A stack of two layers of electrons and holes

Fermions with the Coulomb interaction fill parallel planes, each with density 1/(πr_s²) and a neutralizing background in that plane, with no tunnelling. In Hartree units, we bound the ground-state energy per particle, ε, for d = 0.4, 1 and 2.

Layer | Height z | Charge | r_s | Flavours | Principal masses
1 | 0 | −1 | 0.8 | 1 | 1, 4
2 | d | 1 | 1.5 | 2 | 1, 5

Bounds on ε are rounded outwards (lower ones down, upper ones up). Gaps and the trial's gain come from the printed numbers.

A layer with ν flavours has kinetic energy at least t = 1/(ν m r_s²), and its Fermi sea has the exchange energy −8/(3π√ν r_s), with m the masses' geometric mean and exchange reduced by the ellipse. From above, each layer is independently a sea, a polarized sea or a crystal (a polarized determinant of Gaussians on a triangular lattice). Let x be its share of the particles.

Layer | Share x | t | Exchange | Best state | Kinetic | Potential
1 | 225/289 | 0.7812 | −1.03 | sea | 0.7813 | −1.0300
2 | 64/289 | 0.0994 | −0.385 | polarized | 0.1988 | −0.5438
So Σxt = 0.6302 and ε ≤ −0.270.

From below (Onsager, Lieb–Narnhofer), smear each charge of layer i, and its background, over a ball of radius Rᵢ, and let zᵢⱼ be the layers' distances. By Newton's theorem that can only lower repulsion, and leaves attraction alone if Rᵢ + Rⱼ ≤ zᵢⱼ. The smeared energy is positive, once the self-energies 3x/(5R) are added. A sheet's potential is −2πn|z|, so unsmearing the backgrounds costs xᵢ⟨|zᵢⱼ + h − h′| − zᵢⱼ⟩/r_s,j² for each ordered pair of layers, h and h′ being heights in their balls. Within a layer that's 18xR/(35r_s²). For hollow shells 3/5 and 18/35 become 1/2 and 2/3.

d = 0.4 | 1 | 2
R | 0.257 | 0.143
R/r_s | 0.32 | 0.095
self-energy | 1.8176 | 0.9292
own background | 0.1608 | 0.0072
Opposite charges about touch for 1–2 (0.257 + 0.143 ≤ 0.4). No two layers' balls overlap. So ε ≥ 0.6302 − 2.7468 − 0.1680, which certifies −2.285.

d = 1 | 1 | 2
R | 0.59 | 0.41
R/r_s | 0.74 | 0.27
self-energy | 0.7917 | 0.3241
own background | 0.3691 | 0.0208
Opposite charges about touch for 1–2 (0.59 + 0.41 ≤ 1). No two layers' balls overlap. So ε ≥ 0.6302 − 1.1158 − 0.3899, which certifies −0.876.

d = 2 | 1 | 2
R | 0.83 | 1.17
R/r_s | 1.0 | 0.78
self-energy | 0.5628 | 0.1136
own background | 0.5193 | 0.0592
Opposite charges about touch for 1–2 (0.83 + 1.17 ≤ 2). No two layers' balls overlap. So ε ≥ 0.6302 − 0.6764 − 0.5785, which certifies −0.625.

ε ≥ | d = 0.4 | d = 1 | d = 2
equal shells | −2.046 (R = 0.2) | −0.809 (R = 0.5) | −0.694 (R = 0.76)
unequal shells | −1.877 | −0.800 | −0.664
unequal balls | −2.285 | −0.876 | −0.625
best gap/0.900, the trial's gain over Σxt | 179% | 59% | 39%